Rydberg blockade on a 12-site patch of the triangular lattice, at detuning Δ = 2

12 atoms sit on a triangular grid of spacing 1 (dots are empty):
   1   2   3
 4   5   6   7
   8   9  10
11   .   .  12
A radius of 1.3 blockades 21 pairs: 1–2, 1–4, 1–5, 2–3, 2–5, 2–6, 3–6, 3–7, 4–5, 4–8, 5–6, 5–8, 5–9, 6–7, 6–9, 6–10, 7–10, 8–9, 8–11, 9–10, 10–12. No such pair may be doubly excited. In units of half the Rabi frequency, H = −Σ σˣᵢ − Δk on the allowed configurations, where k counts excited atoms and Δ = 2. Bound the lowest energy E₀.

Bounds, including those on Hψ/ψ, ⟨k⟩ and the cliques' levels, are rounded outwards (lower ones down, upper ones up). Widths come from the printed bounds.

Keeping the blockade only inside the cliques {1,2,5}, {3,7}, {4}, {6,9,10}, {8,11}, {12} enlarges the space, which can only lower the energy. Each clique is then a superatom whose drive grows as √size, with lowest level −(2 + √(4 + 4×3))/2 = −3, −(2 + √(4 + 4×2))/2 > −2.733 and −(2 + √(4 + 4×1))/2 > −2.415, so E₀ ≥ −2×3 − 2×2.733 − 2×2.415 = −16.296.

Off-diagonal elements are ≤ 0, so E₀ ≥ min Hψ/ψ for any ψ > 0 (Barta). The N(k) configurations with k excitations leave at most F(k) atoms free to be excited. Take ψ = 1.36ᵏ. Then Hψ/ψ (last column) is lowest for an excited set that leaves the most free:
k | N | such a set | its free atoms | F | −k/1.36 − 2k − 1.36F ≥
0 | 1 | {} | {1…12} | 12 | −16.32
1 | 12 | {11} | {1…7,9,10,12} | 10 | −16.34
2 | 45 | {11,12} | {1…7,9} | 8 | −16.36
3 | 66 | {4,11,12} | {2,3,6,7,9} | 5 | −15.01
4 | 39 | {4,9,11,12} | {2,3,7} | 3 | −15.03
5 | 9 | {2,4,7,9,11} | {12} | 1 | −15.04
6 | 1 | {2,4,7,9,11,12} | {} | 0 | −16.42
So this ψ gives E₀ ≥ −16.42. From above, ψ = 3.5ᵏ weights the rows by N×12.25ᵏ, mostly k = 3 (1.8%), k = 4 (12.8%), k = 5 (36.1%) and k = 6 (49.2%). The unrounded weights give ⟨k⟩ ≥ 5.325, so E₀ ≤ −(2 + 2/3.5)⟨k⟩ ≤ −13.69.

Now let ψ be any function of k. Barta gives E₀ ≥ −15.29 if every ratio r(k) = ψ(k+1)/ψ(k) has F(k)r(k) ≤ 15.29 − 2k − k/r(k−1). Rounding each down:
  r(0) = 15.29/12 → 1.274
  r(1) = (15.29 − 2 − 1/1.274)/10 → 1.25
  r(2) = (15.29 − 4 − 2/1.25)/8 → 1.211
  r(3) = (15.29 − 6 − 3/1.211)/5 → 1.362
  r(4) = (15.29 − 8 − 4/1.362)/3 → 1.451
  r(5) = (15.29 − 10 − 5/1.451)/1 → 1.844
and finally 15.29 − 12 − 6/1.844 ≈ 0.036 ≥ 0. This is a tridiagonal eigenproblem with squared off-diagonals (k+1)F(k) = 12, 20, 24, 20, 15, 6. Rayleigh's upper bound replaces F(k) by its mean (k+1)N(k+1)/N(k), giving 12, 2²×45/12 ≈ 15.0, 3²×66/45 ≈ 13.2, 4²×39/66 ≈ 9.45, 5²×9/39 ≈ 5.77, 6²×1/9 ≈ 4.00.

Or each excited atom brings its own factor:
atoms | neighbours | factor | true occupation ≈
11, 12 | 11: {8} | 2.02 | 0.85
1, 3 | 1: {2,4,5} | 0.57 | 0.004
4, 7 | 4: {1,5,8} | 2 | 0.84
2 | 2: {1,3,5,6} | 2 | 0.84
8, 10 | 8: {4,5,9,11} | 0.57 | 0.0001
9 | 9: {5,6,8,10} | 2 | 0.85
5, 6 | 5: {1,2,4,6,8,9} | 0.33 | 0.0002
Of the 173 configurations, none is worse than the first of these three:
  {3,5,10,11} excited, none free: −8 − 2/0.57 − 1/0.33 − 1/2.02 ≥ −15.035
  {1,3,8,10} excited, none free: −8 − 4/0.57 ≥ −15.018
  {1,3,9,11,12} excited, none free: −10 − 2/0.57 − 1/2 − 2/2.02 ≥ −14.999
So E₀ ≥ −15.035, against −16.42 with one factor.

Barta's and Rayleigh's bounds, each optimized separately, with parameters counted after symmetry and widths relative to the 2.5055 that driving provably gains below −12:
  ψ(k), from the two tridiagonal eigenvalues (6 parameters): [−15.2823, −13.7149], 63%
  a factor per excited atom (7 parameters): [−14.9912, −14.5042], 19%
  × a function of k (12 parameters): [−14.6546, −14.5045], 6.0%
  × a factor per free atom (18 parameters): [−14.5155, −14.5055], 0.40%
  × pair factors at distance 2 in the blockade graph (28 parameters): [−14.5096, −14.5055], 0.16%
  eigenvector (all 173 configurations): [−14.5056, −14.5055]

Eigenvectors also give E₀ ≥ −13.2538 at Δ = 1.75 and −15.7948 at 2.25. By concavity in Δ, the ground state's ⟨k⟩ lies between 4(14.5055 − 13.2538) = 5.0068 and 4(15.7948 − 14.5055) = 5.1572.